4-state Potts model on the Shastry–Sutherland lattice, with J₁, J₂, J₃, J₄ and J₅

The infinite Shastry–Sutherland lattice has sites (1,−2), (−2,−1), (2,1), (−1,2), repeated with periods (6,0) and (0,6), with metric R² = x² + y². Each site has one of 4 colours s, and H = Σ J δ(sᵢ, sⱼ), counting each pair once, with couplings labelled by symmetry class.

class | R² | example | pairs per site
1 | 8 | (4,−1) to (2,1) | 1/2
2 | 10 | (2,1) to (−1,2) | 2
3 | 20 | (−2,−1) to (2,1) | 1
4 | 32 | (1,−2) to (5,2) | 1/2
5 | 34 | (1,−2) to (−4,1) | 2

Bound the ground-state energy per site, E₀, for (J₁, J₂, J₃, J₄, J₅) = (10, −9, 1, −2, 2), (5, 3, 1, −2, −3), (12, −7, 2, −3, 3), (−3, 2, 2, −1, −1), (12, −4, −7, 5, 7) and (20, 10, 6, −9, 2).

With spatial averages P = ⟨δ(sᵢ, sⱼ)⟩, the energy per site is E = (1/2)J₁P₁ + 2J₂P₂ + J₃P₃ + (1/2)J₄P₄ + 2J₅P₅. An inequality that holds in every state of a small cluster can be averaged over all the cluster's symmetry images. That makes it a linear constraint on these moments in any configuration, periodic or not. Below, a, b, c, … are the values on a cluster's sites, in order, and brackets give the classes of their pairs. Each step adds a constraint that the last optimum violates, and minimizes E again. The steps were picked from a wider search, with the final certificate known.

For (10, −9, 1, −2, 2), E = 5P₁ − 18P₂ + P₃ − P₄ + 4P₅. Term by term, E ≥ −19 at the moments (P₁, P₂, P₃, P₄, P₅) = (0, 1, 0, 1, 0).
On the triangle a (2,1), b (−1,2), c (1,4) [bc in class 1; ab, ac in 2], weights −1, 1, 1 give ⟨Σ N²⟩ = 3 + 2P₁ − 4P₂ ≥ 1, or L₁ = 1 + P₁ − 2P₂ ≥ 0. Here N is the total weight of the sites of one colour, and 4 integers with a given sum have the least Σ N² when as equal as possible. It was −1 at the last optimum; now linear programming gives E ≥ −14 at (1, 1, 0, 1, 0).
On the triangle a (4,−1), b (2,1), c (−1,2) [ab in 1; bc in 2; ac in 5], weights 1, −1, 1 give ⟨Σ N²⟩ = 3 − 2P₁ − 2P₂ + 2P₅ ≥ 1, or L₂ = 1 − P₁ − P₂ + P₅ ≥ 0. It was −1; now E ≥ −34/3 at (1/3, 2/3, 0, 1, 0).
On (1,−2), (2,1), (−1,2) [ab, bc in 2; ac in 3], weights 1, −1, 1 give ⟨Σ N²⟩ = 3 − 4P₂ + 2P₃ ≥ 1, or L₃ = 1 − 2P₂ + P₃ ≥ 0. It was −1/3; now E ≥ −11 at (1/3, 2/3, 1/3, 1, 0).
On a (4,−1), b (2,1), c (−1,2), d (1,4) [ab, cd in 1; bc, bd in 2; ac, ad in 5], weights 1, −1, 1, 1 give ⟨Σ N²⟩ = 4 − 4P₂ + 4P₅ ≥ 1+1, or L₄ = 1 − 2P₂ + 2P₅ ≥ 0. It was −1/3; now E ≥ −21/2 at (1/2, 3/4, 1/2, 1, 1/4).
The certificate is E + 21/2 = 6L₁ + L₂ + L₃ + (3/2)L₄ + (1 − P₄), in which no term is negative. From above, a search of periodic cells suggests colour 1 where 3x + y ≡ 1, 3 mod 8; otherwise colour 2 (16-site cell). Per cell 4 of 8, 24 of 32, 8 of 16, 8 of 8 and 8 of 32 pairs are alike, which matches the optimum, so E₀ = −21/2.
Relative to the ordering energy (a uniformly random configuration’s energy minus this one’s), −9/4 + 21/2 = 33/4, the gap went 103%, 42%, 10%, 6.1%, 0, and dropping one constraint reopens it to 67% (L₁), 6.1% (L₂), 6.1% (L₃) or 6.1% (L₄). For general couplings the multipliers are −J₂ − J₃ − J₅ on L₁, (−J₁ − 2J₂ − 2J₃ − 2J₅)/2 on L₂, J₃ on L₃, (J₁ + 2J₂ + 2J₃ + 6J₅)/4 on L₄ and −J₄/2 on (1 − P₄). Varying J₄ alone, the proof holds for J₄ ≤ 0.

For (5, 3, 1, −2, −3), E = (5/2)P₁ + 6P₂ + P₃ − P₄ − 6P₅. With L₁ to L₄, E ≥ −7 at (0, 0, 0, 1, 1).
On (4,−1), (−1,2), (1,4) [bc in 1; ab, ac in 5], weights −1, 1, 1 give ⟨Σ N²⟩ = 3 + 2P₁ − 4P₅ ≥ 1, or L₅ = 1 + P₁ − 2P₅ ≥ 0. It was −1; now E ≥ −9/2 at (1, 0, 0, 1, 1).
On the sites of L₂, weights −1, 1, 1 give ⟨Σ N²⟩ = 3 − 2P₁ + 2P₂ − 2P₅ ≥ 1, or L₆ = 1 − P₁ + P₂ − P₅ ≥ 0. It was −1; now E ≥ −25/6 at (1/3, 0, 0, 1, 2/3).
On the sites of L₄, weights −1, 1, 1, 1 give ⟨Σ N²⟩ = 4 + 4P₂ − 4P₅ ≥ 1+1, or L₇ = 1 + 2P₂ − 2P₅ ≥ 0. It was −1/3; now E ≥ −4 at (0, 0, 0, 1, 1/2).
On a (2,−5), b (1,−2), c (4,−1), d (2,1), e (−1,2), f (5,2) [cd in 1; ab, bc, bd, cf, de, df in 2; ac, be in 3; bf in 4; ce in 5; ad, ef in a further class 6, with R² = 36; ae, af in a further class 7, with R² = 58], weights 1, 2, 1, 1, 1, −1 give ⟨Σ N²⟩ = 9 + 2P₁ + 10P₂ + 6P₃ − 4P₄ + 2P₅ ≥ 4+1+1+1, or L₈ = 1 + P₁ + 5P₂ + 3P₃ − 2P₄ + P₅ ≥ 0. It was −1/2; now E ≥ −23/6 at (0, 0, 1/6, 1, 1/2).
The certificate is E + 23/6 = (13/6)L₅ + L₇ + (1/3)L₈ + (7/3)P₂ + (1/3)(1 − P₄). Take colour 1 at (4,−7), (−1,−4), (7,−2), (2,1), (−7,2), (−2,5), (8,7), (−5,10); colour 2 at (−2,−7), (−7,−4), (1,−2), (−4,1), (5,2), (10,5), (2,7), (7,10); colour 3 at (10,−7), (5,−4), (−5,−2), (8,1), (−1,2), (4,5), (−4,7), (1,10); otherwise colour 4, with periods (18,0), (0,18) (36-site cell). Per cell 0 of 18, 0 of 72, 6 of 36, 18 of 18 and 36 of 72 pairs are alike, which matches the optimum, so E₀ = −23/6.
Relative to the ordering energy, 5/8 + 23/6 = 107/24, the gap went 71%, 15%, 7.5%, 3.7%, 0, and dropping one constraint reopens it to 3.7% (L₅), 7.5% (L₇) or 3.7% (L₈). As P₁ = L₅ − L₇ + 2P₂, and P₁ ≥ 0 always, any configuration within ε of E₀ has 0 ≤ P₁ ≤ (6/7)ε.

For (12, −7, 2, −3, 3), E = 6P₁ − 14P₂ + 2P₃ − (3/2)P₄ + 6P₅. With L₁ to L₈, E ≥ −17/2 at (0, 1/2, 0, 1, 0).
On the sites of L₈, weights 1, −2, 1, 1, −1, 1 give ⟨Σ N²⟩ = 9 + 2P₁ − 10P₂ + 6P₃ − 4P₄ − 2P₅ ≥ 1, or L₉ = 4 + P₁ − 5P₂ + 3P₃ − 2P₄ − P₅ ≥ 0. It was −1/2; now E ≥ −49/6 at (0, 1/2, 1/6, 1, 0).
On (1,−2), (−1,2), (5,2) [ab in 3; ac in 4; bc in 6], weights 1, 1, −1 give ⟨Σ N²⟩ = 3 + 2P₃ − 2P₄ − 2P₆ ≥ 1, or 1 + P₃ − P₄ − P₆ ≥ 0. On a (1,−2), b (2,1), c (−1,2), d (1,4) [cd in 1; ab, bc, bd in 2; ac in 3; ad in 6], weights 1, −1, 1, 1 give ⟨Σ N²⟩ = 4 + 2P₁ − 6P₂ + 2P₃ + 2P₆ ≥ 1+1, or 1 + P₁ − 3P₂ + P₃ + P₆ ≥ 0. Adding these two cancels P₆ and leaves L₁₀ = 2 + P₁ − 3P₂ + 2P₃ − P₄ ≥ 0. It was −1/6; now E ≥ −8 at (0, 1/2, 1/4, 1, 0).
The certificate is E + 8 = 5L₁ + (1/2)L₄ + L₁₀ + (1/2)(1 − P₄) + 5P₅. Take colour 1 at (2,−5), (−5,−2), (1,−2), (−2,−1), (2,1), (−1,2), (5,2), (−2,5); colour 2 at (1,−8), (−2,−7), (4,−7), (5,−4), (−10,1), (−4,1), (−7,2), (1,10); colour 3 at (7,−2), (4,−1), (10,−1), (11,2), (−5,4), (−4,7), (2,7), (−1,8); otherwise colour 4, with periods (12,12), (12,−12) (32-site cell). Per cell 0 of 16, 32 of 64, 8 of 32, 16 of 16 and 0 of 64 pairs are alike, which matches the optimum, so E₀ = −8.
Relative to the ordering energy, −3/8 + 8 = 61/8, the gap went 6.6%, 2.2%, 0, and dropping one constraint reopens it to 28% (L₁), 2.2% (L₄) or 2.2% (L₁₀). The simpler choice of colour 1 where y ≡ 4, 5 mod 12; colour 2 for 7, 8; colour 3 for 10, 11; otherwise colour 4 (8-site cell) has moments (0, 1/2, 0, 0, 0), so the certificate's nonzero terms are L₁₀ = 1/2 and 1 − P₄ = 1, and it lies 1/2 + (1/2)·1 = 1 above the lower bound.

For (−3, 2, 2, −1, −1), E = −(3/2)P₁ + 4P₂ + 2P₃ − (1/2)P₄ − 2P₅. With L₁ to L₁₀, E ≥ −9/4 at (1/2, 0, 0, 1, 1/2).
The certificate is E + 9/4 = (3/2)L₆ + (1/4)L₇ + 2P₂ + 2P₃ + (1/2)(1 − P₄). Take colour 1 where x − y ≡ 1 mod 8; colour 2 for 7; colour 3 for 3; otherwise colour 4 (16-site cell). Per cell 4 of 8, 0 of 32, 0 of 16, 8 of 8 and 16 of 32 pairs are alike, which matches the optimum, so E₀ = −9/4.
Relative to the ordering energy, 1/2 + 9/4 = 11/4, dropping one constraint reopens the gap to 27% (L₆) or 3.0% (L₇). For general couplings the multipliers are −J₁/2 on L₆, (J₁ − 4J₅)/4 on L₇, 2J₂ + 2J₅ on P₂, J₃ on P₃ and −J₄/2 on (1 − P₄). Varying J₅ alone, the proof holds for −2 ≤ J₅ ≤ −3/4. Above −3/4 the structure is beaten by colour 1 where x + y ≡ 1, 5 mod 12; colour 2 for 9; colour 3 for 7, 11; otherwise colour 4 (8-site cell), with moments (1, 0, 0, 1, 0).

For (12, −4, −7, 5, 7), E = 6P₁ − 8P₂ − 7P₃ + (5/2)P₄ + 14P₅. With L₁ to L₁₀, E ≥ −11 at (0, 1/2, 1, 0, 0).
On (−2,−1), (2,1), (1,4) [bc in 2; ab in 3; ac in 5], weights 1, −1, 1 give ⟨Σ N²⟩ = 3 − 2P₂ − 2P₃ + 2P₅ ≥ 1, or L₁₁ = 1 − P₂ − P₃ + P₅ ≥ 0. It was −1/2; now E ≥ −15/2 at (0, 1/2, 1/2, 0, 0).
The certificate is E + 15/2 = (1/2)L₁ + 7L₁₁ + (11/2)P₁ + (5/2)P₄ + 7P₅. Take colour 1 at (2,1), (5,2), (1,4), (4,5); colour 2 at (−1,−4), (7,−2), (−2,−1), (−4,7); colour 3 at (−4,1), (−1,2), (7,4), (−2,5); otherwise colour 4, with periods (12,0), (0,12) (16-site cell). Per cell 0 of 8, 16 of 32, 8 of 16, 0 of 8 and 0 of 32 pairs are alike, which matches the optimum, so E₀ = −15/2.
Relative to the ordering energy, 15/8 + 15/2 = 75/8, the gap went 37%, 0, and dropping one constraint reopens it to 37% (L₁₁). Dropping just L₁ costs nothing. As P₂ = 1/2 − (1/2)L₁ + (1/2)P₁, any configuration within ε of E₀ has 1/2 − ε ≤ P₂ ≤ 1/2 + (1/11)ε.

For (20, 10, 6, −9, 2), E = 10P₁ + 20P₂ + 6P₃ − (9/2)P₄ + 4P₅. With L₁ to L₁₁, E ≥ −5/2 at (0, 0, 1/3, 1, 0).
On (1,−2), (−1,2), (5,2) [ab in 3; ac in 4; bc in 6], weights 1, 1, −1 give ⟨Σ N²⟩ = 3 + 2P₃ − 2P₄ − 2P₆ ≥ 1, or 1 + P₃ − P₄ − P₆ ≥ 0. On a (1,−2), b (−2,−1), c (−4,1), d (2,1), e (−1,2), f (1,4) [bc, ef in 1; ab, ad, be, ce, de, df in 2; ae, bd in 3; ac, bf, cf in 5; af, cd in 6], unit weights give ⟨Σ N²⟩ = 6 + 4P₁ + 12P₂ + 4P₃ + 6P₅ + 4P₆ ≥ 4+4+1+1, or −2 + 2P₁ + 6P₂ + 2P₃ + 3P₅ + 2P₆ ≥ 0. Adding these two with weights 2 and 1 cancels P₆ and leaves L₁₂ = 2P₁ + 6P₂ + 4P₃ − 2P₄ + 3P₅ ≥ 0. It was −2/3; now E ≥ −17/10 at (0, 0, 1/5, 1, 2/5).
The certificate is E + 17/10 = (2/5)L₈ + (6/5)L₁₂ + (36/5)P₁ + (54/5)P₂ + (13/10)(1 − P₄). Take colour 1 where y ≡ 0 mod 4; colour 2 for 1; colour 3 for 3; otherwise colour 4 (8-site cell). Per cell 0 of 4, 0 of 16, 4 of 8, 4 of 4 and 0 of 16 pairs are alike, and the moments are (0, 0, 1/2, 1, 0), so −17/10 ≤ E₀ ≤ −3/2. The gap, (2/5)·(1/2) = 1/5, comes from L₈ = 1/2. The search did not close it.
Relative to the ordering energy, 71/8 + 3/2 = 83/8, the gap went 9.6%, 1.9%, and dropping one constraint widens it to 2.4% (L₈) or 9.6% (L₁₂). The simpler choice of colour 1 where x ≡ 5 mod 6; colour 2 for 2; colour 3 for 1; otherwise colour 4 (4-site cell) has moments (0, 0, 0, 0, 0), so the certificate's nonzero terms are L₈ = 1 and 1 − P₄ = 1, and it lies (2/5)·1 + (13/10)·1 = 17/10 above the lower bound.

The searches whose results were kept took 0.7 s.